The quadrupole moment Θ_xx of trans-1,2-dichloroethylene from density matrices under an energy cap

trans-1,2-Dichloroethylene, C₂H₂Cl₂, has the SMILES Cl/C=C/Cl, whose order numbers its heavy atoms. It is held planar, with these (y, z) in Å and their images under (y, z) → (−y, −z): Cl1 (−0.12, 2.13), C2 (0.43, 0.51), H on C2 (1.50, 0.39). Ĥ is the Coulomb Hamiltonian of 8 electrons (40 more are frozen) in 8 orbitals: 2bg² 9bu² 10ag² 3au² of Hartree–Fock (RHF) in cc-pVDZ, and the lowest 4 of the 6 virtual combinations closest to the STO-3G space. Its rounded integrals define a finite-basis problem, not the continuum one. Energies are in mEh, with totals counted from E(RHF) = −995.879 Eh. The Fock levels are 2bg −497, 9bu −470, 10ag −464, 3au −362, 3bg 239, 10bu 294, 11ag 411 and 11bu 551 (57% on H). Percentages are uncertified weights of orbitals on atoms (all H together) and, below, of vectors in excitations i → a of the RHF determinant (only the largest are listed).

ψ is the lowest of 468 ¹Ag states (in C₂h), and A is the quadrupole moment Θ_xx, ½Σq(3x² − r²) over all charges q, about the centre of nuclear charge (in ea₀²). Operators are projected on these states. Enclose ⟨A⟩ in ψ by semidefinite programs over the 319 elements of the one- and two-electron density matrices, given the electron number N, the spin S and an upper bound U on the energy. Bounds are rounded outwards. Widths are taken from the printed bounds; other table entries, intermediate steps and diagnostics use unrounded values.

The one-electron matrix of A has the rounded eigenvalues 0.13, 2.8, 3.55, 4.4, 4.71, 6.43, 8.33, 8.66, and the nuclei and frozen electrons add −52.43. Filling the unrounded ones from either end with 4 pairs gives A₋ = −30.7 ≤ A ≤ A₊ = 3.9. Shell by shell, RHF gives −52.434 (nuclei and frozen electrons) + 2×5.966 (2bg) + 2×8.622 (9bu) + 2×8.321 (10ag) + 2×2.796 (3au) ≈ −1.0. Every state has ⟨O†O⟩ ≥ 0 for O ~ aa (D), a†a† (Q) and a†a (G), and ⟨O†O + OO†⟩ ≥ 0 for aaa (T1) and a†aa (T2). For O ~ a†a that keep its spin and spatial symmetry, the eigenstate ψ also obeys 5 Brillouin equations ⟨[Ĥ, O]⟩ = 0 (B) and, being the lowest, stability, ⟨[O†, [Ĥ, O]]⟩ ≥ 0 (St). So ⟨A⟩ lies between the extremes of A over all density matrices that pass these tests and have ⟨Ĥ⟩ ≤ U; no gap is needed. With U = −12.75, from full CI, verified dual solutions give these intervals, whose widths are in units of 0.107, the distance from RHF's −1.026 to the uncertified true −1.133:
conditions | largest block | seconds | energy ≥ | ⟨A⟩ | width
D and occupations ≤ 2 | 13 | 0.14 | −2764 | [−21.8, 3.9] | 240
DQ | 13 | 0.23 | −24 | [−3.1, −0.7] | 22
DQG | 18 | 0.45 | −13.21 | [−1.30, −0.99] | 2.9
DQG + B | 18 | 0.41 | −13.21 | [−1.183, −1.103] | 0.75
DQG + T1 + T2 | 132 | 7.8 | −12.775 | [−1.168, −1.099] | 0.64
DQG + T1 + T2 + B | 132 | 7.9 | −12.775 | [−1.143, −1.124] | 0.18

B removes 74% of the DQG width. It cannot raise the energy bound, since the relaxed set is closed under orbital rotations. T1 and T2 take the distance from that bound to U from 0.46 to 0.025, for which a square-root law predicts a width of 0.31×√(0.025/0.46) ≈ 0.072; it is 0.069. Keeping occupations between 0 and 2, DQG + B gives [−1.23, −1.07] without D, [−1.26, −1.08] without Q and [−3.0, −1.0] without G.

On states of this N and S, with the squares O†O sorted by O's spin, the DQG certificates read, with rounded multipliers, A + 1.30 ⪰ 0.171(U − Ĥ) + squares, whose mean in ψ includes 55% from singlet G, 12% from singlet Q and 12% from triplet G; and −0.99 − A ⪰ 0.153(U − Ĥ) + squares, whose mean in ψ includes 48% from singlet G, 15% from triplet G and 14% from triplet D. DQG's extreme one-electron density matrices (uncertified) differ most in:
element | of A | at the minimum | in ψ | at the maximum
2bg–3bg | 1.64 | −0.052 | −0.011 | 0.026
9bu–10bu | 0.38 | −0.006 | 0.003 | 0.013
10ag–11ag | 0.18 | −0.010 | −0.003 | 0.0005
3bg | 0.59 | 0.034 | 0.030 | 0.028
The minimum has |⟨[Ĥ, O]⟩| = 41 for the rotation of 2bg into 3bg, and a violated doublet T2 condition, led by a†(3au) a(3au) a(3bg). The maximum has |⟨[Ĥ, O]⟩| = 40 for the rotation of 2bg into 3bg, and a violated doublet T2 condition, led by a†(3au) a(3au) a(3bg).

Looser caps give these intervals, beside the extremes over genuine states under the same cap:
cap U | all ¹Ag states (uncertified) | DQG | DQG + B | DQG + B + St
none | – | [−30.7, 3.9] | [−30.4, 2.5] | [−23.0, 2.5]
0 (RHF) | [−2.0, −0.5] | [−2.1, −0.4] | [−1.47, −0.97] | [−1.47, −0.98]
−12.7 (CISD) | [−1.19, −1.08] | [−1.30, −0.99] | [−1.186, −1.101] | [−1.186, −1.101]
−12.75 (full CI) | [−1.153, −1.114] | [−1.30, −0.99] | [−1.183, −1.103] | [−1.183, −1.103]

Under the RHF and CISD caps, DQG + B gives a narrower interval than perfect knowledge of which density matrices belong to states would. With no cap, B and St leave 74% of DQG's interval, and B alone 95%. The RHF value, −1.0256, is first excluded by DQG + B, and DQG + T1 + T2 + B proves that correlation in this space lowers ⟨A⟩ by 0.098 to 0.118 ea₀². ⟨A⟩ is negative, as DQ is the first to prove.